Anticommuting sets for a compass model in a field on a graph of six sites and seven bonds

Each site has a spin ½ with Pauli matrices X, Y, Z, and a string is a product of these. Enclose the lowest eigenvalue E₀ of
  (a) H = −3X₁X₂ − 3Z₂Z₃ − 3Y₃Y₄ − 3X₃X₅ − 3Z₄Z₅ − 3X₄X₆ − 3Y₅Y₆ − Z₁ − Z₂ − Z₃ − Z₄ − Z₅ − Z₆
  (b) H = −4X₁X₂ − Y₂Y₃ − 4Z₃Z₄ − 4X₃X₅ − 4Y₄Y₅ − 4X₄X₆ − 4Z₅Z₆ − Z₁ − Z₂ − Z₃ − 2Z₄ − 2Z₅ − 2Z₆

Bounds are rounded outwards (lower ones down, upper ones up). Percentages come from the rounded numbers as printed.

(a) Giving each term its own lowest eigenvalue, E₀ ≥ −27. These terms anticommute:
  X₁X₂ with Z₂Z₃, Z₁, Z₂
  Z₂Z₃ with Y₃Y₄, X₃X₅
  Y₃Y₄ with X₃X₅, Z₄Z₅, X₄X₆, Z₃, Z₄
  X₃X₅ with Z₄Z₅, Y₅Y₆, Z₃, Z₅
  Z₄Z₅ with X₄X₆, Y₅Y₆
  X₄X₆ with Y₅Y₆, Z₄, Z₆
  Y₅Y₆ with Z₅, Z₆
A sum Σ aP of mutually anticommuting strings squares to Σ a², so it is at least −√(Σ a²). Splitting the terms into such groups,
  −3X₁X₂ − Z₂ ≥ −√(9 + 1) = −√10
  −3Z₂Z₃ − 3Y₃Y₄ − 3X₃X₅ ≥ −√(9 + 9 + 9) = −3√3
  −3Z₄Z₅ − 3X₄X₆ − 3Y₅Y₆ ≥ −√(9 + 9 + 9) = −3√3
  −Z₁ − Z₃ − Z₄ − Z₅ − Z₆ ≥ −5 (term by term)
and E₀ ≥ −5 − 6√3 − √10 ≥ −18.5546.

Putting a = ⟨P⟩ gives Σ⟨P⟩² ≤ 1 on any such set. These inequalities can be added with weights, even where the sets overlap. The weighted sets
  2 × {X₁X₂, Z₁}
  2 × {X₁X₂, Z₂}
  2 × {X₁X₂, Z₂Z₃}
  4 × {Z₂Z₃, Y₃Y₄, X₃X₅}
  2 × {Y₃Y₄, X₃X₅, Z₃}
  1 × {Y₃Y₄, Z₄Z₅, X₄X₆}
  2 × {Y₃Y₄, X₄X₆, Z₄}
  1 × {X₃X₅, Z₄Z₅, Y₅Y₆}
  2 × {X₃X₅, Y₅Y₆, Z₅}
  4 × {Z₄Z₅, X₄X₆, Y₅Y₆}
  2 × {X₄X₆, Y₅Y₆, Z₆}
add up to 6⟨X₁X₂⟩² + 6⟨Z₂Z₃⟩² + 9⟨Y₃Y₄⟩² + 9⟨X₃X₅⟩² + 6⟨Z₄Z₅⟩² + 9⟨X₄X₆⟩² + 9⟨Y₅Y₆⟩² + 2⟨Z₁⟩² + 2⟨Z₂⟩² + 2⟨Z₃⟩² + 2⟨Z₄⟩² + 2⟨Z₅⟩² + 2⟨Z₆⟩² ≤ 24. By Cauchy–Schwarz, with each squared coupling divided by its coefficient in that sum,
  ⟨H⟩² ≤ 24·(9/6 + 9/6 + 9/9 + 9/9 + 9/6 + 9/9 + 9/9 + 1/2 + 1/2 + 1/2 + 1/2 + 1/2 + 1/2) = 276,
so E₀ ≥ −2√69 ≥ −16.6133.

For an upper bound, start from the state with Z₁ = Z₂ = Z₃ = Z₄ = Z₅ = Z₆ = 1. With c = cos θ and s = sin θ, U = exp(iθG/2) has U†PU = cP + i·sPG if P anticommutes with G. Apply U in turn for
  G = X₄Y₆, c₁ = 15/17, s₁ = −8/17
  G = Y₁X₂, c₂ = 15/17, s₂ = −8/17
  G = X₅Y₆, c₃ = 15/17, s₃ = 8/17
  G = X₃Y₅, c₄ = 15/17, s₄ = −8/17
Only products of the fixed strings have nonzero means in the starting state, so ⟨X₁X₂⟩ = −s₂ = 8/17, ⟨Z₂Z₃⟩ = c₂c₄ = 225/289, ⟨Y₃Y₄⟩ = s₁s₃s₄ = 512/4913, ⟨X₃X₅⟩ = −c₃s₄ = 120/289, ⟨Z₄Z₅⟩ = c₁c₃c₄ = 3375/4913, ⟨X₄X₆⟩ = −s₁c₃ = 120/289, ⟨Y₅Y₆⟩ = s₃ = 8/17, ⟨Z₁⟩ = ⟨Z₂⟩ = c₂ = 15/17, ⟨Z₃⟩ = c₄ = 15/17, ⟨Z₄⟩ = c₁ = 15/17, ⟨Z₅⟩ = c₃c₄ = 225/289, ⟨Z₆⟩ = c₁c₃ = 225/289. This gives ⟨H⟩ = −3·(8/17) − 3·(225/289) − 3·(512/4913) − 3·(120/289) − 3·(3375/4913) − 3·(120/289) − 3·(8/17) − 15/17 − 15/17 − 15/17 − 15/17 − 225/289 − 225/289 ≤ −15.1105.

Hence −16.6133 ≤ E₀ ≤ −15.1105, a gap of 9.9% of the trial energy's depth below the spectrum's mean (at 0). Numerically (uncertified) E₀ ≈ −15.7260, so the lower bound has 59% of the slack. In the numerical ground state the sets have Σ⟨P⟩² ≈ 0.98, 0.98, 0.82, 0.81, 0.97, 0.80, 0.97, 0.80, 0.97, 0.88, 0.98. Equality in the bound would need, among other things, ⟨X₁X₂⟩ ≈ 0.72, ⟨Z₄Z₅⟩ ≈ 0.72 and ⟨Y₃Y₄⟩ ≈ 0.48, where that state has 0.58, 0.62 and 0.41.

(b) Term by term, E₀ ≥ −34. These terms anticommute:
  X₁X₂ with Y₂Y₃, Z₁, Z₂
  Y₂Y₃ with Z₃Z₄, X₃X₅, Z₂, Z₃
  Z₃Z₄ with X₃X₅, Y₄Y₅, X₄X₆
  X₃X₅ with Y₄Y₅, Z₅Z₆, Z₃, Z₅
  Y₄Y₅ with X₄X₆, Z₅Z₆, Z₄, Z₅
  X₄X₆ with Z₅Z₆, Z₄, Z₆
Grouping the terms,
  −4X₁X₂ − Z₂ ≥ −√(16 + 1) = −√17
  −Y₂Y₃ − 4Z₃Z₄ − 4X₃X₅ ≥ −√(1 + 16 + 16) = −√33
  −4Y₄Y₅ − 4X₄X₆ − 4Z₅Z₆ ≥ −√(16 + 16 + 16) = −4√3
  −Z₁ − Z₃ − 2Z₄ − 2Z₅ − 2Z₆ ≥ −8 (term by term)
and E₀ ≥ −8 − 4√3 − √17 − √33 ≥ −24.7959.

The weighted sets
  2 × {X₁X₂, Z₁}
  2 × {X₁X₂, Y₂Y₃, Z₂}
  1 × {Y₂Y₃, X₃X₅, Z₃}
  4 × {Z₃Z₄, X₃X₅, Y₄Y₅}
  2 × {X₃X₅, Y₄Y₅, Z₅}
  2 × {Y₄Y₅, X₄X₆, Z₄}
  2 × {X₄X₆, Z₆}
  4 × {Y₄Y₅, X₄X₆, Z₅Z₆}
add up to 4⟨X₁X₂⟩² + 3⟨Y₂Y₃⟩² + 4⟨Z₃Z₄⟩² + 7⟨X₃X₅⟩² + 12⟨Y₄Y₅⟩² + 8⟨X₄X₆⟩² + 4⟨Z₅Z₆⟩² + 2⟨Z₁⟩² + 2⟨Z₂⟩² + ⟨Z₃⟩² + 2⟨Z₄⟩² + 2⟨Z₅⟩² + 2⟨Z₆⟩² ≤ 19. By Cauchy–Schwarz,
  ⟨H⟩² ≤ 19·(16/4 + 1/3 + 16/4 + 16/7 + 16/12 + 16/8 + 16/4 + 1/2 + 1/2 + 1 + 4/2 + 4/2 + 4/2) = 10355/21,
so E₀ ≥ −22.2058.

For an upper bound, start from the state with Z₁ = Z₂ = Z₃ = Z₄ = Z₅ = Z₆ = 1. Apply U in turn for
  G = X₁Y₂, c₁ = 3/5, s₁ = −4/5
  G = X₃Y₅, c₂ = 12/13, s₂ = −5/13
  G = Y₄X₆, c₃ = 12/13, s₃ = −5/13
  G = Y₄X₅, c₄ = 24/25, s₄ = 7/25
Then ⟨X₁X₂⟩ = −s₁ = 4/5, ⟨Y₂Y₃⟩ = 0, ⟨Z₃Z₄⟩ = ⟨Z₅Z₆⟩ = c₂c₃c₄ = 3456/4225, ⟨X₃X₅⟩ = −s₂ = 5/13, ⟨Y₄Y₅⟩ = c₂s₄ = 84/325, ⟨X₄X₆⟩ = −s₃c₄ = 24/65, ⟨Z₁⟩ = ⟨Z₂⟩ = c₁ = 3/5, ⟨Z₃⟩ = c₂ = 12/13, ⟨Z₄⟩ = c₃c₄ = 288/325, ⟨Z₅⟩ = c₂c₄ = 288/325, ⟨Z₆⟩ = c₃ = 12/13. This gives ⟨H⟩ = −4·(4/5) − 4·(3456/4225) − 4·(5/13) − 4·(84/325) − 4·(24/65) − 4·(3456/4225) − 3/5 − 3/5 − 12/13 − 2·(288/325) − 2·(288/325) − 2·(12/13) ≤ −21.3069.

Hence −22.2058 ≤ E₀ ≤ −21.3069, a gap of 4.2% of the trial energy's depth below the spectrum's mean (at 0). Numerically E₀ ≈ −21.5415, so the lower bound has 74% of the slack. In the ground state the sets have Σ⟨P⟩² ≈ 0.99, 1.00, 0.98, 0.91, 0.99, 0.99, 0.98, 0.91. Equality in the bound would need, among other things, ⟨X₃X₅⟩ ≈ 0.49, ⟨X₄X₆⟩ ≈ 0.43 and ⟨Y₂Y₃⟩ ≈ 0.29, where that state has 0.36, 0.34 and 0.11.